A quantum dot of 13 unit cubes in three layers

Layer 1:
· · · ·
· A · B
· C · ·

Layer 2:
D · · ·
E F G H
I J K ·

Layer 3:
· · · ·
· L · ·
· M · ·

Layers are stacked along z, with x to the right and y up the page. Bound the lowest eigenvalue λ of the continuum −∇² in the union of A to M, with ψ = 0 on its surface. Is the seven-point finite-difference eigenvalue a bound here?

Bounds are rounded outwards (lower ones down, upper ones up). Gaps come from the printed bounds.

Enlarging the dot lowers λ, so the enclosing 4×3×3 box gives λ ≥ π²(1/16 + 1/9 + 1/9) ≥ 2.810. The ball of the same volume 13, with a radius just under 1.4587, lies lower too (Faber–Krahn), so λ ≥ π²/1.4587² ≥ 4.638. Along a wall-to-wall chord of length ℓ, the kinetic energy is at least π²/ℓ² per unit probability. Summed over the axis-parallel chords through a point, 1/ℓ² is 1/16 + 1/9 + 1/4 = 61/144 in F; 1/9 + 1/9 + 1/4 = 17/36 in J; 1/16 + 1/9 + 1 = 169/144 in E; 1/9 + 1/9 + 1 = 11/9 in I; 1/16 + 1/4 + 1 = 21/16 in G and H; 1/9 + 1/4 + 1 = 49/36 in A, C, K, L and M; and no less in B and D. So λ ≥ 61π²/144 ≥ 4.180.

A plane section, which costs at least its own lowest level (certified separately), can replace two of the chords. Each cube then pays for its section and for the chord normal to it.

normal | sections and their lower bounds | a cheapest cube | λ ≥
x | ACFJLM 3.56; DEI 10.96; BH, GK 12.33 | F: 3.56 + π²/16 | 4.17
y | ABEFGHL 6.51; CIJKM 6.55; D 19.73 | E: 6.51 + π²/9 | 7.60
z | DEFGHIJK 3.41; AC, LM 12.33; B 19.73 | F: 3.41 + π²/9 | 4.50

The inscribed 1×2×3 box ACFJLM gives λ ≤ 49π²/36 ≤ 13.44. A better trial state mixes the normalized ground states of two boxes, each extended by zero: u₁ on ACFJLM (1×2×3, level 13.44) and u₂ on EFGIJK (3×2×1, level 13.44). Where they overlap, (∫uᵢuⱼ, ∫∇uᵢ·∇uⱼ) is (0.512, 2.40) for u₁u₂. These are rounded to the safe side, and ψ = u₁ + u₂ has ∫ψ² ≥ 3.024 and ∫|∇ψ|² ≤ 31.68, so λ ≤ 10.48.

Hersch's method gives each shared face its own number p, and adds p∫ψ² over that face to the energy on one side and −p∫ψ² on the other, which changes nothing in total. Each cube then separates into intervals with these Robin coefficients at their ends (∞ at walls), and λ is at least the lowest cube's level. The table gives each interval's two coefficients and its ground state, with rounded constants and coordinates measured within the cube, and adds up the exact levels, each rounded down.

cube | x ends: ground state | y | z | level ≥
A | (∞, ∞): sin(πx) | (0.1, ∞): sin(1.63(1−y)) | (∞, −2.1): sinh(2.03z) | 9.86 + 2.66 − 4.12 = 8.40
B | (∞, ∞): sin(πx) | (∞, ∞): sin(πy) | (∞, −3.3): sinh(3.29z) | 9.86 + 9.86 − 10.83 = 8.89
C | (∞, ∞): sin(πx) | (∞, −0.1): sin(1.50y) | (∞, −2): sinh(1.92z) | 9.86 + 2.26 − 3.67 = 8.45
D | (∞, ∞): sin(πx) | (−3.3, ∞): sinh(3.29(1−y)) | (∞, ∞): sin(πz) | 9.86 − 10.83 + 9.86 = 8.89
E | (∞, −1.8): sinh(1.68x) | (0, 3.3): cos(1.22y) | (∞, ∞): sin(πz) | −2.82 + 1.48 + 9.86 = 8.52
F | (1.8, 2): cos(1.69x − 0.82) | (0, ∞): cos(πy/2) | (2.1, 2.1): cos(1.75z − 0.88) | 2.84 + 2.46 + 3.06 = 8.36
G | (−2, 2.7): sinh(1.99(1−x) + 0.94) | (0.1, ∞): sin(1.63(1−y)) | (∞, ∞): sin(πz) | −3.96 + 2.66 + 9.86 = 8.56
H | (−2.7, ∞): sinh(2.67(1−x)) | (∞, ∞): sin(πy) | (3.3, ∞): sin(2.49(1−z)) | −7.16 + 9.86 + 6.22 = 8.92
I | (∞, −2): sinh(1.92x) | (∞, 0): sin(πy/2) | (∞, ∞): sin(πz) | −3.67 + 2.46 + 9.86 = 8.65
J | (2, 2): cos(1.72x − 0.86) | (∞, 0): sin(πy/2) | (2, 2): cos(1.72z − 0.86) | 2.96 + 2.46 + 2.96 = 8.38
K | (−2, ∞): sinh(1.92(1−x)) | (∞, −0.1): sin(1.50y) | (∞, ∞): sin(πz) | −3.67 + 2.26 + 9.86 = 8.45
L | (∞, ∞): sin(πx) | (0.1, ∞): sin(1.63(1−y)) | (−2.1, ∞): sinh(2.03(1−z)) | 9.86 + 2.66 − 4.12 = 8.40
M | (∞, ∞): sin(πx) | (∞, −0.1): sin(1.50y) | (−2, ∞): sinh(1.92(1−z)) | 9.86 + 2.26 − 3.67 = 8.45

Hence λ ≥ 8.36, set by F, which beats the planes' 7.60. Subdividing tightens this. Each row below uses the optimal p on its grid for the lower bound, and Rayleigh–Ritz with piecewise triquadratic functions for the upper one. Graded parts grow as 1:3:5 from both ends.

parts per side | numbers p | functions | lower | upper | gap/upper | time
1 | 16 | 33 | 8.42 | 9.30 | 9.5% | 10 ms
2 equal | 220 | 507 | 8.43 | 9.21 | 8.5% | 40 ms
4 equal | 2128 | 5271 | 8.72 | 9.13 | 4.5% | 0.4 s
4 graded | 2128 | 5271 | 8.84 | 9.10 | 2.9% | 0.5 s
6 graded | 7596 | 19283 | 8.94 | 9.09 | 1.7% | 3.3 s

On a box, the seven-point Laplacian always underestimates λ. On this region it gives, in floating point:

spacing | inner points | eigenvalue | verdict
1/2 | 33 | 9.38 | too high
1/3 | 176 | 9.46 | too high
1/4 | 507 | 9.40 | too high
1/6 | 2045 | 9.30 | too high
1/8 | 5271 | 9.24 | too high

So it is not a lower bound here.